Building the Kantorovich potential of five electrons on 7 sites of a square lattice

A finite lattice model has five electrons, at most two per site. The sites are A (0,0), B (1,0), C (0,1), D (1,1), E (0,2), F (1,2), G (2,2):

  A B
  C D
  E F G

The gate-screened pair energy 200(1/r − 1/√(r² + 16)) is rounded to w = 151, 94, 55, 46, 30 at squared distances r² = 1, 2, 4, 5, 8. A pair on one site has w = 230. The mean occupations are ρ = A 0.6, B 1.2, C 0.4, D 0.8, E 0.3, F 0.6, G 1.1. A plan is a mixture of configurations (lists of occupied sites) with these means, and V is the least mean repulsion of any plan. No quantum state with these occupations has less.

The pair energies are
    A   B   C   D   E   F   G
A 230 151 151  94  55  46  30
B     230  94 151  46  55  46
C         230 151 151  94  46
D             230  94 151  94
E                 230 151  55
F                     230 151
G                         230

Given any potential u on the sites, call a configuration's repulsion minus its sum of u its net energy. If c is the lowest of the 266 net energies, averaging gives V ≥ c + Σ u_i ρ_i. Start from the potential of ρ less the one unit of charge nearest the site (its own first), rounded: u = A 334, B 392, C 386, D 490, E 269, F 403, G 297. The lowest is ABDEG, with c = 816 − 334 − 392 − 490 − 269 − 297 = −966, so V ≥ −966 + 1866.4 = 900.4.

If every lowest configuration has at most k electrons in a set S, but ρ(S) > k, raising u on S by δ gains δ(ρ(S) − k), until a fuller configuration ties. Each step scans many sets for an S with a large gain. It lists the configurations that are lowest, then one that ties with them soonest and its present net energy.
1. S = G has ρ = 1.1 but gets 1 from ABDEG. BCDGG has 2 there, at 998 − 392 − 386 − 490 − 297 − 297 = −864, so δ = 102. Now u = (334, 392, 386, 490, 269, 403, 399), c = −1068, V ≥ 910.6.
2. S = DF has ρ = 1.4 but gets 1 from ABDEG, BCDGG. ABDFG has 2 there, at 969 − 334 − 392 − 490 − 403 − 399 = −1049, so δ = 19. Now u = (334, 392, 386, 509, 269, 422, 399), c = −1087, V ≥ 918.2.
3. S = CEF has ρ = 1.3 but gets 1 from ABDEG, ABDFG, BCDGG. BBCFG has 2 there, at 911 − 392 − 392 − 386 − 422 − 399 = −1080, so δ = 7. Now u = (334, 392, 393, 509, 276, 429, 399), c = −1094, V ≥ 920.3.
4. S = CDEF has ρ = 2.1 but gets 2 from ABDEG, ABDFG, BBCFG, BCDGG. ADDEG has 3 there, at 934 − 334 − 509 − 509 − 276 − 399 = −1093, so δ = 1. Now u = (334, 392, 394, 510, 277, 430, 399), c = −1096, V ≥ 920.4.

The lowest configurations can now be mixed into ρ, and such a plan attains the bound:
probability | configuration | repulsion | sum of u
0.3 | ABDFG | 151 + 94 + 46 + 30 + 151 + 55 + 46 + 151 + 94 + 151 = 969 | 2065
0.3 | BBCFG | 230 + 94 + 55 + 46 + 94 + 55 + 46 + 94 + 46 + 151 = 911 | 2007
0.2 | ABDEG | 151 + 94 + 55 + 30 + 151 + 46 + 46 + 94 + 94 + 55 = 816 | 1912
0.1 | ADDEG | 94 + 94 + 55 + 30 + 230 + 94 + 94 + 94 + 94 + 55 = 934 | 2030
0.1 | BCDGG | 94 + 151 + 46 + 46 + 151 + 46 + 46 + 94 + 94 + 230 = 998 | 2094
Hence V = 0.3·969 + 0.3·911 + 0.2·816 + 0.1·934 + 0.1·998 = 920.4, which is 544.79 below the mean field, ½Σ_ij w_ij ρ_i ρ_j = 1465.19. Relative to that 544.79, the gap was 3.7% initially, 1.8% after step 1, 0.40% after step 2 and 0.018% after step 3.